Proving Temple's hypothesis for ¹A₁, ³B₂ and ¹B₂ in He₃⁴⁺ (isosceles triangle with apex angle 90°, R = 1.25 bohr)

Two electrons move in the continuum around fixed nuclei: He(1) and He(3) are each a distance R from He(2), at an angle of 90°, where R = 1.25. In atomic units Ĥ = h₁ + h₂ + 1/r₁₂, with h = −∇²/2 − 2/r_He(1) − 2/r_He(2) − 2/r_He(3). Energies omit the nuclear repulsion, 2·4/1.25 + 4/1.7678 ≈ 8.663. The point group is C2v, with He(1) at (0, 0.88, −0.29), He(2) at (0, 0, 0.59) and He(3) at (0, −0.88, −0.29). In each of the sectors ¹A₁ (totally symmetric), ³B₂ (transforming like y) and ¹B₂, the levels are E₀ ≤ E₁ ≤ …, with each multiplet counted once. How much repulsion must a bound on E₁ keep for Temple's inequality to bound E₀?

Bounds are rounded outwards (lower ones and ρ down, upper ones up). Gaps and widths come from the printed numbers, and the gaps are rounded up.

For a normalized ψ of K symmetrized correlated Gaussians, λ = ⟨Ĥ⟩ is an upper bound and r = (Ĥ − λ)ψ is the residual. If λ < ρ ≤ E₁, then (Ĥ − E₀)(Ĥ − ρ) ≥ 0, which gives Temple's E₀ ≥ λ − ‖r‖²/(ρ − λ). Even with half its kinetic energy, h is certified to stay above −7.7. So with T the electrons' kinetic energy and any s > 0, Ĥ + c ≥ (T + s)/2 for c = 15.4 + s/2. Dividing the product by Ĥ + c discounts the residual's short wavelengths, and gives the weighted bound E₀ ≥ λ − μ(ρ + c)/(ρ − λ) for a certified μ ≥ 2⟨r|(T + s)⁻¹|r⟩. Both norms are rounded up far enough to cover the rounding of λ.

The states of h below −0.87 are counted by the eigenvalues above 1 of its Birman–Schwinger kernel. Expanding that in 1950 Sturmians, with a bound on the rest, shows that eigenvalue number 30 is at most 0.969, so there are only 29: 12×a₁ + 7×b₂ + 7×b₁ + 3×a₂. Gaussian orbitals |i⟩ approximate those, and 5×a₁ + 3×b₂ + a₂ + b₁ more, marked °, allow for correlation. Bounds on their residuals prove h ≥ Σ eᵢ|i⟩⟨i| − 0.87(1 − P), where P projects on all 39. These are the main ones used below, with their radius about the centre of charge, their mean inverse distance from each kind of centre (which shows where they sit) and their e:

orbital | √⟨r²⟩ | ⟨1/r_He(1)⟩ | ⟨1/r_He(2)⟩ | e
1a₁ | 0.892 | 1.09 | 1.64 | −5.598
1b₂ | 1.17 | 1.43 | 0.82 | −4.367
2a₁ | 1.16 | 1.05 | 1.50 | −3.894
3a₁ | 1.8 | 0.71 | 0.75 | −2.439
2b₂ | 1.9 | 0.67 | 0.72 | −2.112
3b₂ | 2.6 | 0.56 | 0.46 | −1.806
6a₁ | 2.6 | 0.47 | 0.57 | −1.689
12a₁ | 4.6 | 0.28 | 0.33 | −0.982
10b₂° | 2.6 | 1.04 | 0.64 | −0.261
17a₁° | 2.5 | 0.77 | 1.52 | −0.182

Without repulsion a configuration has its bare energy, the sum of its e. A state with an electron outside P is only known to lie above −5.598 − 0.87 = −6.468, a ceiling on every bound from these orbitals. Bazley's projection restores part of the repulsion: by Cauchy–Schwarz, 1/r₁₂ is at least the operator that is (Q r₁₂ Q)⁻¹ on a set Q of configurations and 0 elsewhere, so that replacement lowers every level. A bound is set either by an eigenvalue of the matrix inside Q or by something left outside. Q starts from the lowest two configurations. Each later step adds the lowest one outside if that holds the bound down, and otherwise the one that gains most at that step. The first few give a certificate: with their bare energies D on a diagonal and a rounded matrix M ≥ Q r₁₂ Q, completing squares in D + M⁻¹ − x leaves as many negative ones as there are eigenvalues below x. That is done with the exact M⁻¹ and shown rounded, without terms under 0.0005, and rounding M and x can leave it a little below the table's row for the same configurations. The conclusions use each table's last row, and not these short certificates. Each table also shows how far below λ the two bounds on E₀ fall with that ρ, rounded up.

¹A₁ has 17·18/2 (a₁⊗a₁) + 10·11/2 (b₂⊗b₂) + 8·9/2 (b₁⊗b₁) + 4·5/2 (a₂⊗a₂) = 254 configurations. With K = 256 (64 s), λ = −10.1360949, ‖r‖² = 0.0905, s = 2, c = 16.4 and μ = 4.61×10⁻⁶.

added to Q | its bare energy | ρ set by | ρ | ρ − λ | Temple gap | weighted gap
nothing |  | 1a₁ 2a₁ | −9.492 | 0.6440949 | 0.141 | 0.0000495
(1a₁)² | −5.598 − 5.598 = −11.196 | 1a₁ 2a₁ | −9.492 | 0.6440949 | 0.141 | 0.0000495
1a₁ 2a₁ | −5.598 − 3.894 = −9.492 | (1b₂)² | −8.734 | 1.4020949 | 0.0646 | 0.0000253
(1b₂)² | −4.367 − 4.367 = −8.734 | Q's matrix | −8.601 | 1.5350949 | 0.0590 | 0.0000235
1a₁ 6a₁ | −5.598 − 1.689 = −7.287 | Q's matrix | −8.587 | 1.5490949 | 0.0585 | 0.0000233
1a₁ 17a₁° | −5.598 − 0.182 = −5.780 | Q's matrix | −8.575 | 1.5610949 | 0.0580 | 0.0000232
1a₁ 12a₁ | −5.598 − 0.982 = −6.580 | Q's matrix | −8.565 | 1.5710949 | 0.0577 | 0.0000230
all 254 |  | Q's matrix | −8.487 | 1.6490949 | 0.0549 | 0.0000222

Dropping the repulsion already gives ρ > λ. For the first three, with x = −8.602:

rows of M | rows of M⁻¹, to four decimals | diagonal of D + M⁻¹ − x
1.137  −0.164  0.244 | 0.9225  0.0975  −0.1349 | −1.6715
−0.164  1.149  −0.291 | 0.0975  0.9270  0.1687 | 0.0370
0.244  −0.291  1.458 | −0.1349  0.1687  0.7421 | 0.6101

The quadratic form is about −1.671(v₁ − 0.058v₂ + 0.081v₃)² + 0.621(v₃ + 0.259v₂)² + 0.0010v₂². Outside Q nothing is below 1a₁ 3a₁ at −8.037, so E₁ ≥ −8.602, against the table's −8.601.

³B₂ has 17·10 (a₁⊗b₂) + 8·4 (b₁⊗a₂) = 202 configurations. With K = 256 (58 s), λ = −9.2772369, ‖r‖² = 0.107, s = 2, c = 16.4 and μ = 3.57×10⁻⁶.

added to Q | its bare energy | ρ set by | ρ | ρ − λ | Temple gap | weighted gap
nothing |  | 1b₂ 2a₁ | −8.261 | 1.0162369 | 0.106 | 0.0000286
1a₁ 1b₂ | −5.598 − 4.367 = −9.965 | 1b₂ 2a₁ | −8.261 | 1.0162369 | 0.106 | 0.0000286
1b₂ 2a₁ | −4.367 − 3.894 = −8.261 | 1a₁ 2b₂ | −7.710 | 1.5672369 | 0.0683 | 0.0000198
1a₁ 2b₂ | −5.598 − 2.112 = −7.710 | Q's matrix | −7.670 | 1.6072369 | 0.0666 | 0.0000194
2a₁ 3b₂ | −3.894 − 1.806 = −5.700 | Q's matrix | −7.662 | 1.6152369 | 0.0663 | 0.0000194
1b₂ 6a₁ | −4.367 − 1.689 = −6.056 | Q's matrix | −7.657 | 1.6202369 | 0.0661 | 0.0000193
2a₁ 10b₂° | −3.894 − 0.261 = −4.155 | Q's matrix | −7.653 | 1.6242369 | 0.0659 | 0.0000193
all 202 |  | Q's matrix | −7.618 | 1.6592369 | 0.0645 | 0.0000189

Dropping the repulsion already gives ρ > λ. For the first three, with x = −7.671:

rows of M | rows of M⁻¹, to four decimals | diagonal of D + M⁻¹ − x
1.623  −0.168  −0.018 | 0.6225  0.0610  0.0067 | −1.6715
−0.168  1.716  −0.023 | 0.0610  0.5888  0.0077 | −0.0012
−0.018  −0.023  1.891 | 0.0067  0.0077  0.5290 | 0.4900

The quadratic form is about −1.671(v₁ − 0.037v₂ − 0.004v₃)² + 0.490(v₃ + 0.016v₂)² + 0.0009v₂². Outside Q nothing is below 1a₁ 3b₂ at −7.404, so E₁ ≥ −7.671, against the table's −7.670.

¹B₂ has 17·10 (a₁⊗b₂) + 8·4 (b₁⊗a₂) = 202 configurations. With K = 256 (59 s), λ = −8.9052862, ‖r‖² = 0.114, s = 5, c = 17.9 and μ = 4.25×10⁻⁶.

added to Q | its bare energy | ρ set by | ρ | ρ − λ | Temple gap | weighted gap
nothing |  | 1b₂ 2a₁ | −8.261 | 0.6442862 | 0.177 | 0.0000636
1a₁ 1b₂ | −5.598 − 4.367 = −9.965 | 1b₂ 2a₁ | −8.261 | 0.6442862 | 0.177 | 0.0000636
1b₂ 2a₁ | −4.367 − 3.894 = −8.261 | 1a₁ 2b₂ | −7.710 | 1.1952862 | 0.0954 | 0.0000363
1a₁ 2b₂ | −5.598 − 2.112 = −7.710 | Q's matrix | −7.480 | 1.4252862 | 0.0800 | 0.0000311
1b₂ 6a₁ | −4.367 − 1.689 = −6.056 | Q's matrix | −7.473 | 1.4322862 | 0.0796 | 0.0000310
2a₁ 2b₂ | −3.894 − 2.112 = −6.006 | Q's matrix | −7.467 | 1.4382862 | 0.0793 | 0.0000309
1b₂ 3a₁ | −4.367 − 2.439 = −6.806 | Q's matrix | −7.461 | 1.4442862 | 0.0790 | 0.0000308
all 202 |  | Q's matrix | −7.393 | 1.5122862 | 0.0754 | 0.0000296

Dropping the repulsion already gives ρ > λ. For the first three, with x = −7.481:

rows of M | rows of M⁻¹, to four decimals | diagonal of D + M⁻¹ − x
1.134  −0.244  0.043 | 0.9178  0.1674  0.0013 | −1.5662
−0.244  1.340  −0.250 | 0.1674  0.7961  0.1036 | 0.0161
0.043  −0.250  1.852 | 0.0013  0.1036  0.5539 | 0.3249

The quadratic form is about −1.566(v₁ − 0.107v₂ − 0.001v₃)² + 0.325(v₃ + 0.319v₂)² + 0.0008v₂². Outside Q nothing is below 1a₁ 3b₂ at −7.404, so E₁ ≥ −7.481, against the table's −7.480.

Below, E₀ is enclosed by λ and the smallest gap. Separate Ritz calculations bound E₁ from above. The width of E₀'s enclosure is given relative to the ionization energy (the ion's ground energy, from a separate trial function, less this level's upper bound: −5.593 + 10.136 = 4.543 for ¹A₁, −5.593 + 9.277 = 3.684 for ³B₂, −5.593 + 8.905 = 3.312 for ¹B₂).

sector | leading configurations of E₀ → E₁ (uncertified) | E₀ | width | E₁ | E₁ − E₀
¹A₁ | (1a₁)² (96%) → 1a₁ 2a₁ (84%) | [−10.1361171, −10.1360949] | 0.00049% | [−8.487, −8.415] | [1.649, 1.722]
³B₂ | 1a₁ 1b₂ (99%) → 1b₂ 2a₁ (99%) | [−9.2772558, −9.2772369] | 0.00051% | [−7.618, −7.597] | [1.659, 1.681]
¹B₂ | 1a₁ 1b₂ (96%) → 1b₂ 2a₁ (72%) | [−8.9053158, −8.9052862] | 0.00089% | [−7.393, −7.343] | [1.512, 1.563]

The second Ritz value of ψ's Gaussians, −7.322 in ¹B₂, is above E₁ and would be a false ρ. The lowest triplet is ³B₂, as the same methods give ³A₁ ≥ −8.775, ³B₁ ≥ −7.813 and ³A₂ ≥ −6.993.